Three electrons on a ring with a lattice of two wells

Three electrons (ħ = m = 1) move in the continuum on a ring of circumference 8, with −4 ≤ x ≤ 4, in the potential v(x) = −0.2 cos(πx/2). They have the softened Coulomb repulsion w(r) = 0.5/√(r² + 1) along the chord r = (8/π)|sin(πΔx/8)|. E is the lowest doublet without flux. What does a flux Φ of half a quantum do?

Bounds, including those on w and one-electron levels, are rounded outwards (lower ones down, upper ones up). Tabulated gaps come from the printed numbers.

The lowest one-electron levels are:
Φ | orbital | free wavenumber | energy to first order in v | certified at least
0 | 1 | 0 | 0 + 0 | −0.017
0 | 2, 3 | ±(1/4)π | 0.308 + 0 ± 0.100 | 0.204, 0.404
0 | 4, 5 | ±(1/2)π | 1.234 + 0 ± 0 | 1.230, 1.247
½ | 1, 2 | ±(1/8)π | 0.077 + 0 ± 0 | 0.056, 0.056
½ | 3, 4 | ±(3/8)π | 0.694 + 0 ± 0 | 0.706, 0.706
Dropping w gives E ≥ −2 × 0.017 + 0.204 = 0.170, and w ≥ w(8/π) ≥ 0.182 for each of three pairs raises that to 0.716.

A preliminary trial state gives E ≤ 0.95. Bazley's inequality w ≥ P[P(w + c)⁻¹P]⁻¹P − c holds for any projection P and shift c > 0. If P keeps the orbital products with energy under the cutoff 0.95 + 3c, all others stay at or above 0.95, and a finite matrix gives the bound. Projected singly, the pairs in the orbitals (1,1,2), even or odd under exchange, would trade means for harmonic means:
pair | number | ⟨w⟩ | 1/⟨1/(w + 0.05)⟩ − 0.05
(1,1) even | 1 | 0.285 | 0.258
(1,2) odd | 1.5 | 0.288 − 0.079 ≈ 0.209 | 0.205
(1,2) even | 0.5 | 0.288 + 0.079 ≈ 0.367 | 0.343
First order is about 0.170 + 0.285 + 1.5 × 0.209 + 0.5 × 0.367 ≈ 0.952. The cutoff 1.1 keeps eight doublets and gives 0.929. The best trial state's main configurations in the first eight orbitals have these uncertified weights.
orbitals | energy | in that matrix's lowest state | in the best trial state
(1,1,2) | −2 × 0.017 + 0.204 = 0.170 | 0.9962 | 0.9926
(2,3,3) | 0.204 + 2 × 0.404 = 1.012 | 0.0038 | 0.0041
(1,2,5) | −0.017 + 0.204 + 1.247 = 1.434 | left out | 0.0018
(1,3,4) | −0.017 + 0.404 + 1.230 = 1.617 | left out | 0.0013
all others | – | under 0.0005 | 0.0002

Rayleigh–Ritz gives upper bounds, and gaps are relative to w's effect, 0.777.
c | cutoff | states | lower | upper | gap | time
0.05 | 1.1 | 8 | 0.929 | 0.952 | 3.0% | 30 ms
0.3 | 1.85 | 22 | 0.9446 | 0.9477 | 0.40% | 30 ms
1 | 3.95 | 58 | 0.94654 | 0.94721 | 0.086% | 40 ms
2 | 6.95 | 152 | 0.946955 | 0.947015 | 0.0077% | 60 ms
5 | 15.95 | 514 | 0.9469972 | 0.9469986 | 0.00018% | 0.19 s
At the fixed cutoff 6.95, c = 0.1 gives 0.946701, c = 1 gives 0.946912, c = 2 gives 0.946955 and c = 2.2 gives only the omitted states' 6.95 − 3 × 2.2 = 0.35. Altogether 0.9469972 ≤ E ≤ 0.9469986. Even without w, the enclosures of the orbital energies would leave a gap of 4.5×10⁻⁷.

The same method encloses the other states.
state | bound without w | main orbitals and weight | lower | upper | minus E
lowest quartet at Φ = 0 | 0.591 | (1,2,3), over 99% | 1.2840233 | 1.2840301 | [0.3370247, 0.3370329]
lowest doublet at Φ = ½ | 0.168 | degenerate | 0.9425990 | 0.9426003 | [−0.0043996, −0.0043969]
lowest quartet at Φ = ½ | 0.818 | degenerate | 1.5103107 | 1.5103177 | [0.5633121, 0.5633205]
The flux lowers the ground state by between 0.0043969 and 0.0043996. The ground state is a doublet at both fluxes.

Other repulsions give:
w | ground state at Φ = 0 | at Φ = ½ | shift
0.05/√(r² + 1) | doublet [0.25069, 0.25070] | doublet [0.24648, 0.24649] | [−0.00422, −0.00420]
0.125/√(r² + 1) | doublet [0.36769, 0.36770] | doublet [0.36371, 0.36372] | [−0.00399, −0.00397]
0.25/√(r² + 1) | doublet [0.56183, 0.56184] | doublet [0.55797, 0.55798] | [−0.00387, −0.00385]
0.75/√(r² + 1) | doublet [1.32825, 1.32826] | doublet [1.32247, 1.32248] | [−0.00579, −0.00577]